Bounds from closed walks for the Hubbard model on a chain with four-rings and five sites per cell at n = 1

Spin-½ electrons move on an infinite one-dimensional lattice with sites A, B, C, D and E in each cell. Each cell's bonds, with the far end's cell offset in brackets, are of three types:
  α: B–C, C–D, with t = 1
  β: B–E, D–E, E–B(1), E–D(1), with t = 1
  γ: A–E, with t = 2
Coordination numbers are 1 for A, 3 for B and D, 2 for C, and 5 for E.

  H = −Σ_bonds t T_ij + Σ_sites U d_i,

with T_ij = Σ_σ (c†_iσ c_jσ + h.c.), n_i = n_i↑ + n_i↓ and d_i = n_i↑ n_i↓. Here U = 6. There is n = 1 electron per site, and e is the ground-state energy per site. What do closed walks prove about e and ⟨d⟩?

Bounds are rounded outwards (lower ones down, upper ones up). Gaps come from the printed bounds, as does the percentage after “at least”, which is rounded down.

The Langer–Mattis bound. The lattice is bipartite, with A, B and D on one side and C and E on the other, so averaging over particle–hole conjugation makes every ⟨n_iσ⟩ = ½. Then b_iσ = (2n_i,−σ − 1)c_iσ has {b, b†} = 1 and ⟨{c, b†}⟩ = 0, so c and b obey Pauli's principle as two orbitals would. Since d = (c†b + b†c)/4 + n_σ/2, H is quadratic in them apart from U/4 per site, and a level ε of the hopping matrix gives the block [[ε, 0.75], [0.75, 0]] for each spin. Filling the negative levels gives
  e ≥ 1.5 − avg √(ε² + 2.25),
where avg is the mean over that matrix's spectrum. The Fermi sea in a staggered magnetic field ±Δ has ⟨d_i⟩ = ¼ − m_i², m_i being its staggered shift of ⟨n_i↑⟩. With |U|m² ≥ 2Δm − Δ²/|U|,
  e ≤ 1.5 + Δ²/6 − avg √(ε² + Δ²).

At wave number k the levels solve ε⁵ − (10 + 4 cos k)ε³ + 8ε = 0. Let w count the walks of j steps to each site, weighted by the product of their t. Then Σw², averaged over the start, is M_2j = avg ε^2j.
  From A, by j:
    1: 2 on E. Σw² = 4.
    2: 4 on A; 2 on B, D, B(1), D(1). Σw² = 32.
    3: 16 on E; 4 on E(−1), C, C(1), E(1). Σw² = 320.
    4: 32 on A; 24 on B, D, B(1), D(1); 8 on A(−1), A(1); 4 on B(−1), D(−1), B(2), D(2). Σw² = 3520.
    5: 160 on E; 72 on E(−1), E(1); 48 on C, C(1); 8 on E(−2), C(−1), C(2), E(2). Σw² = 40832.
    6: 320 on A; 280 on B, D, B(1), D(1); 144 on A(−1), A(1); 88 on B(−1), D(−1), B(2), D(2); 16 on A(−2), A(2); 8 on B(−2), D(−2), B(3), D(3). Σw² = 489216.
  From B (and likewise D), by j:
    1: 1 on E(−1), C, E. Σw² = 3.
    2: 3 on B, D; 2 on A(−1), A; 1 on B(−1), D(−1), B(1), D(1). Σw² = 30.
    3: 12 on E(−1), E; 6 on C; 2 on E(−2), C(−1), C(1), E(1). Σw² = 340.
    4: 30 on B, D; 24 on A(−1), A; 16 on B(−1), D(−1), B(1), D(1); 4 on A(−2), A(1); 2 on B(−2), D(−2), B(2), D(2). Σw² = 4024.
    5: 140 on E(−1), E; 60 on C; 44 on E(−2), E(1); 32 on C(−1), C(1); 4 on E(−3), C(−2), C(2), E(2). Σw² = 48784.
  From C, by j:
    1: 1 on B, D. Σw² = 2.
    2: 2 on E(−1), C, E. Σw² = 12.
    3: 6 on B, D; 4 on A(−1), A; 2 on B(−1), D(−1), B(1), D(1). Σw² = 120.
    4: 24 on E(−1), E; 12 on C; 4 on E(−2), C(−1), C(1), E(1). Σw² = 1360.
    5: 60 on B, D; 48 on A(−1), A; 32 on B(−1), D(−1), B(1), D(1); 8 on A(−2), A(1); 4 on B(−2), D(−2), B(2), D(2). Σw² = 16096.
    6: 280 on E(−1), E; 120 on C; 88 on E(−2), E(1); 64 on C(−1), C(1); 8 on E(−3), C(−2), C(2), E(2). Σw² = 195136.
  From E, by j:
    1: 2 on A; 1 on B, D, B(1), D(1). Σw² = 8.
    2: 8 on E; 2 on E(−1), C, C(1), E(1). Σw² = 80.
    3: 16 on A; 12 on B, D, B(1), D(1); 4 on A(−1), A(1); 2 on B(−1), D(−1), B(2), D(2). Σw² = 880.
    4: 80 on E; 36 on E(−1), E(1); 24 on C, C(1); 4 on E(−2), C(−1), C(2), E(2). Σw² = 10208.
    5: 160 on A; 140 on B, D, B(1), D(1); 72 on A(−1), A(1); 44 on B(−1), D(−1), B(2), D(2); 8 on A(−2), A(2); 4 on B(−2), D(−2), B(3), D(3). Σw² = 122304.
Carried on to j = 6, this gives M_2 = (4 + 2 × 3 + 2 + 8)/5 = 4, M_4 = (32 + 2 × 30 + 12 + 80)/5 = 36.8, M_6 = (320 + 2 × 340 + 120 + 880)/5 = 400, M_8 = (3520 + 2 × 4024 + 1360 + 10208)/5 = 4627.2, M_10 = 55360 and M_12 = 676582.4.

In x = ε², the square root has negative even derivatives and positive odd ones. So Gauss's quadrature overestimates its mean, and Radau's, with an extra node at x = 0, underestimates it.
  One Gauss node, at M_2: e ≥ 1.5 − √(4 + 2.25) ≥ −1.0000.
  One Radau node, at M_4/M_2 = 9.2 with weight M_2²/M_4 = 10/23, and Δ = 2.5: 1.5 + 25/24 − (13/23) × 2.5 − (10/23)√(9.2 + 6.25) gives e ≤ −0.5803.
More nodes are zeros of the orthogonal polynomials P_(j+1) = εP_j − a_j P_(j−1), with a_j = 4, 5.2, 192/65, 509/156, 23075/6108, 513048/180695. Each sum is of weight × square root, and its bound is certified from unrounded values.
  Gauss, to M_6: 65x² − 790x + 768 = 0 at 1.06558 and 11.08827; 0.70722 × 1.82087 + 0.29278 × 3.65216 ≈ 2.35704, so e ≥ −0.8571.
  Radau, to M_8, Δ = 2.5: 12x² − 185x + 502 = 0 at 3.51488 and 11.90179; 0.40558 × 2.50000 + 0.36660 × 3.12488 + 0.22782 × 4.26049 ≈ 3.13016, so e ≤ −0.5884.
  Gauss, to M_10: 509x³ − 9770x² + 44664x − 22720 = 0 at 0.5800649, 6.1970173 and 12.4174168; 0.5909656 × 1.6822797 + 0.2285945 × 2.9063753 + 0.1804399 × 3.8298064 ≈ 2.3496007, so e ≥ −0.8497.
  Radau, to M_12, Δ = 2.5: 355x³ − 7822x² + 46690x − 58012 = 0 at 1.67856, 7.68155 and 12.67369; 0.29480 × 2.50000 + 0.36412 × 2.81577 + 0.18709 × 3.73250 + 0.15399 × 4.35014 ≈ 3.13047, so e ≤ −0.5888.
Walks of 16 steps give −0.8489 ≤ e ≤ −0.5888, and of 24 or 32 steps give −0.8488 ≤ e ≤ −0.5888, in <0.1 s. By Radau's rule the lower formula is at most −0.8487.

Anderson's bound instead spreads one cell of H − μN over equivalent terms of an operator h on the sites A0 E0 B1 C1 D1 E1, numbered from 1, and takes its lowest level over all particle numbers. Sites are named by position, so B1 is site B of cell 1. The best weights, at μ = 3, round to
  h = −2(T_34 + T_45)/2 − 2.95(T_23 + T_25)/2 − 1.05(T_36 + T_56)/2 − 2 T_12 + 6 d_1 + 12(d_3 + d_5)/2 + 6 d_4 + 6.41 d_2 − 0.41 d_6 − 3 n_1 − 6(n_3 + n_5)/2 − 3 n_4 − 3.21 n_2 + 0.21 n_6.
With 0, 1, 2, … electrons the lowest levels are about 0.00, −6.20, −11.42, −14.78, −17.16, −19.039, −19.036, −19.030, −17.15, −14.77, −11.42, −6.20, 0.00. The proved minimum gives e ≥ [−19.0390 + 3 × 5]/5 = −0.8078. A separate certificate, not shown, has less rounded coefficients, and its own minimum over all particle numbers gives −0.8073.
Below, U varies, and the best bounds' gap is relative to |upper bound|.
U | Langer–Mattis | cluster | upper bound | gap
1.5 | −1.3150 | −1.3605 | −1.2266 | 7.2%
3 | −1.1176 | −1.1276 | −0.9328 | 20%
6 | −0.8488 | −0.8073 | −0.5888 | 37%
12 | −0.5554 | −0.4854 | −0.3219 | 51%
24 | −0.3148 | −0.2593 | −0.1651 | 57%
The cluster is better at U = 6, 12 and 24. At large U the two formulas tend to −8/|U| and −4/|U|.

At U = 6, a matrix-product state of bond dimension 100 improves the upper bound to −0.7193, so at least 50% of the gap between the two 32-step bounds lies on the upper side. Thus −0.8073 ≤ e ≤ −0.7193. The lower bound comes from the separate certificate for the cluster. Since e is concave in U with slope ⟨d⟩, the chord to U = 12 gives ⟨d⟩ ≥ (−0.4854 + 0.7193)/6 ≥ 0.038, and that to U = 1.5 gives ⟨d⟩ ≤ (−0.7193 + 1.3150)/4.5 ≤ 0.133. Uncertified, the lower formula's slope is 0.070, and the best trial state has 0.079.